An organic radical with 14 nuclei, in a field

An electron spin 1/2 has H = 90 Sᶻ + Σ A S·I (model values, MHz) with 4 × ¹H (I = 1/2, A = 60), 2 × ¹⁹F (I = 1/2, A = 15), 4 × ¹H (I = 1/2, A = 4) and 4 × ¹H (I = 1/2, A = −20). Bound the lowest energy E at M = Sᶻ + Σ Iᶻ = −11/2, 1/2 and 7/2.

Bounds are rounded outwards (lower ones down, upper ones up), and the pieces' minima and the coefficients in Hψ/ψ are rounded down. Gains and percentages come from the printed bounds.

A star of bonds has no sign problem, so by Perron–Frobenius each group's total spin K is maximal in the lowest state, K = (2, 1, 2, 2). Give each a piece A S·K + βSᶻ − μm, with m = Sᶻ + Kᶻ. These sum to H − μM if Σβ = 90 + 3μ, and then E ≥ μM + the sum of their minima. Their lower Breit–Rabi levels are −A/4 − μm − ½√(A²(K+½)² + 2Aβm + β²), or AK/2 ± β/2 − μm in the stretched states m = ±(K+½). With μ = 0, β = (66, 20, 4, 0) gives E ≥ −113.408 − 21.116 − 7.404 − 20.000 = −161.928 at every M.

Barta's bound is E ≥ min Hψ/ψ for any ψ > 0, with the off-diagonal elements made negative. View a group as 2K qubits with n up, and take ψ = Π zⁿ. To the diagonal energy, flip-flops add −Σ|A|z(2K − n)/2 with the electron up, and −Σ|A|n/(2z) with it down.

M = −11/2. The basis state Sᶻ = −1/2, Kᶻ = (0, −1, −2, −2) gives E ≤ −(90 − 15×1 − 4×2 + 20×2)/2 = −53.5. With μ = −18 the minima are:
  A = 60, β = 83, at m = −1/2: −15 − 9 − ½√(150² − 4980 + 83²) ≥ −102.117
  A = 15, β = 6, at m = −1/2: −3.75 − 9 − ½√(22.5² − 90 + 6²) ≥ −23.384
  A = 4, β = −9, at m = −5/2 (stretched): 4 + 4.5 − 45 ≥ −36.500
  A = −20, β = −44, at m = −3/2: 5 − 27 − ½√(50² − 2640 + 44²) ≥ −43.190
So E ≥ −102.117 − 23.384 − 36.500 − 43.190 + 99 = −106.191. With z = (0.847, 0.129, 0.0315, 0.133), Hψ/ψ is at least:
  electron up, Σn = 1: −115.647 + 55.41n₁ + 8.467n₂ + 2.063n₃ − 8.67n₄, least at (0, 0, 0, 1): −124.317
  electron down, Σn = 2: 6.5 − 65.42n₁ − 65.64n₂ − 65.493n₃ − 65.188n₄, least at (0, 2, 0, 0): −124.78
So E ≥ −124.78 by Barta. Diagonalizing 14 states certifies [−101.764, −101.763], with ⟨Kᶻ⟩ ≈ (−0.45, −0.96, −1.99, −1.90).

M = 1/2. The basis state Sᶻ = −1/2, Kᶻ = (2, 1, 0, −2) gives E ≤ −(90 + 60×2 + 15×1 + 20×2)/2 = −132.5. With μ = −2 the minima are:
  A = 60, β = 60, at m = 3/2: −15 + 3 − ½√(150² + 10800 + 60²) ≥ −108.047
  A = 15, β = 19, at m = 1/2: −3.75 + 1 − ½√(22.5² + 285 + 19²) ≥ −19.723
  A = 4, β = 14, at m = −1/2: −1 − 1 − ½√(10² − 56 + 14²) ≥ −9.746
  A = −20, β = −9, at m = −3/2: 5 − 3 − ½√(50² − 540 + 9²) ≥ −20.589
So E ≥ −108.047 − 19.723 − 9.746 − 20.589 − 1 = −159.105. With z = (1.4, 1.4, 2, 1), Hψ/ψ is at least:
  electron up, Σn = 7: −251.5 + 72n₁ + 18n₂ + 6n₃, least at (0, 0, 3, 4): −233.5
  electron down, Σn = 8: 6.5 − 51.429n₁ − 12.858n₂ − 3n₃, least at (4, 2, 2, 0): −230.932
So E ≥ −233.5 by Barta. Diagonalizing 107 states certifies [−148.488, −148.487], with ⟨Kᶻ⟩ ≈ (1.89, 0.98, 0.01, −1.94).

M = 7/2. The basis state Sᶻ = −1/2, Kᶻ = (2, 1, 2, −1) gives E ≤ −(90 + 60×2 + 15×1 + 4×2 + 20×1)/2 = −126.5. With μ = 4 the minima are:
  A = 60, β = 54, at m = 3/2: −15 − 6 − ½√(150² + 9720 + 54²) ≥ −114.723
  A = 15, β = 18, at m = 1/2: −3.75 − 2 − ½√(22.5² + 270 + 18²) ≥ −22.336
  A = 4, β = 4, at m = 3/2: −1 − 6 − ½√(10² + 48 + 4²) ≥ −13.404
  A = −20, β = 26, at m = −3/2: 5 + 6 − ½√(50² + 1560 + 26²) ≥ −23.410
So E ≥ −114.723 − 22.336 − 13.404 − 23.410 + 14 = −159.873. With z = (1.5, 9.1, 37, 8.6), Hψ/ψ is at least:
  electron up, Σn = 10: −963 + 75n₁ + 75.75n₂ + 76n₃ + 76n₄, least at (4, 2, 4, 0): −207.5
  electron down, Σn = 11: 6.5 − 50n₁ − 8.325n₂ − 2.055n₃ + 8.837n₄, least at (4, 2, 4, 1): −209.533
So E ≥ −209.533 by Barta. Diagonalizing 50 states certifies [−144.911, −144.910], with ⟨Kᶻ⟩ ≈ (1.87, 0.98, 2.00, −0.93).

Each bound's distance from the upper end of E's enclosure, relative to that end's gain below the basis state. The last two bounds optimize a log ψ that is quadratic in the n's:
M | gain | pieces | Barta | quadratic, lower | quadratic, upper
−11/2 | 48.263 | 9.2% | 48% | −101.764 (<0.01%) | −101.763 (<0.01%)
1/2 | 15.987 | 66% | 532% | −150.76 (14%) | −148.462 (0.16%)
7/2 | 18.41 | 81% | 351% | −148.83 (21%) | −144.840 (0.38%)